A Landau-level droplet of nine spin-polarized fermions at L = 58 with second-level Coulomb repulsion: bounds from smaller clusters

Nine spin-polarized fermions in the plane are restricted to one Landau level, with orbitals of angular momentum 0, 1, 2, … and total angular momentum L = 58, which leaves 732 states. A pair of relative angular momentum m (odd) has the energy V_m = [(2m − 1)!!/(2m)!!] (8m − 3)(8m − 11)/[16(2m − 1)(2m − 3)], which is 1/r in the n = 1 level, scaled. Bound the least interaction energy E.

Bounds are rounded outwards (lower ones down, upper ones up), the certificate's constant down, and the first term of each S(x) up. Gaps come from the printed numbers.

The energy is Σ V_m n_m, where n_m ≥ 0 is the mean number of pairs with that m, so conditions on the n_m bound it from below. The m of the 36 pairs sum to 9/2 times the part of L that isn't in the centre of mass, so Σ m n_m ≤ 9·58/2 = 261, a mean m ≤ 29/4. The optimum, on the convex hull of V_m, is n₇ = 31.5 and n₉ = 4.5, with V₇ ≈ 0.21835 and V₉ ≈ 0.19133, so E ≥ 31.5·0.21835 + 4.5·0.19133 → 7.73.

The guiding-centre structure factor at wave number √x is a mean square. Averaged over directions, that says S(x) = 4.5 exp(x/2) + Σ n_m L_m(x) ≥ 0, with Laguerre's L_m. With the first term rounded up, that optimum has S(0.5) ≈ 5.78 + 31.5·(−0.518) + 4.5·(−0.453) ≈ −12.6. Imposing it at 19 points up to x = 5 gives 9.44, at n₁ ≈ 7.38, n₅ ≈ 11.89, n₉ ≈ 9.16, n₁₃ ≈ 0.956 and n₁₅ ≈ 6.62 (rounded afterwards). The rounded certificate is V_m ≥ 0.4135 − 0.0175 m + 0.025 L_m(0.4) + 0.122 L_m(0.5) + 0.000826 L_m(5) for m = 1, 3, …, 57, so E ≥ 36·0.4135 − 0.0175·261 − 0.025·5.5 − 0.122·5.78 − 0.000826·54.83 ≥ 9.43. The unrounded certificate, which isn't printed, proves the stronger 9.44.

Clusters give another bound. Let e_k(M) be the least energy of k particles with angular momentum M. Any k of the nine have the same energy per pair as the whole, and a mean internal M ≤ 58(k − 1)/8, so the lower convex hull of e_k over all M ≤ 58 bounds that energy. Only M near the mean are listed, but the hull also takes in the others, bounded by diagonalization or by the hull for k − 1.
k = 3, mean M ≤ 29/2: for M = 10 to 19, e₃ ≥ 0.8801, 0.8495, 0.7437, 0.7437, 0.7316, 0.6518, 0.6518, 0.6419, 0.5885, 0.5885. The hull rests on M = 12 and 15, so E ≥ (36/3)·[(1/6)·0.7437 + (5/6)·0.6518] ≥ 8.00.
k = 4, mean M ≤ 87/4: for M = 17 to 26, e₄ ≥ 1.6782, 1.5858, 1.5858, 1.5417, 1.5102, 1.4134, 1.4134, 1.388, 1.3693, 1.2803. The hull rests on M = 18 and 22, so E ≥ (36/6)·[(1/16)·1.5858 + (15/16)·1.4134] ≥ 8.54.
k = 5, mean M ≤ 29: for M = 24 to 34, e₅ ≥ 2.7761, 2.697, 2.6742, 2.6184, 2.5606, 2.5345, 2.4551, 2.4479, 2.3977, 2.3569, 2.3196. The hull rests on M = 25 and 30, so E ≥ (36/10)·[(1/5)·2.697 + (4/5)·2.4551] ≥ 9.01.

From above, the best single configuration, in the orbitals 2, 3, 4, 5, 6, 8, 9, 10, 11, has n₁, n₃, …, n₁₅ ≈ 7.67, 4.69, 4.73, 4.45, 4.18, 3.66, 2.64, 1.73 and, from all its unrounded n_m, E ≤ 9.88. Diagonalization gives 6.61, 5.08, 5.33, 4.91, 4.07, 3.27, 2.46, 1.73 and E ≤ 9.70.
bound | largest matrix | E ≥ | gap/9.70 | time
pairs | 1 | 7.73 | 20% | –
pairs and S(x) | 1 | 9.44 | 2.7% | 20 ms
k = 3 | 30 | 8.00 | 18% | 20 ms
k = 4 | 169 | 8.54 | 12% | 50 ms
k = 5 | 1115 | 9.01 | 7.1% | 1 s

For L = 55 to 60, the best of these methods, rerun at each L, put E in [9.68, 9.97], [9.60, 9.87], [9.52, 9.78], [9.44, 9.70], [9.37, 9.62], [9.30, 9.54].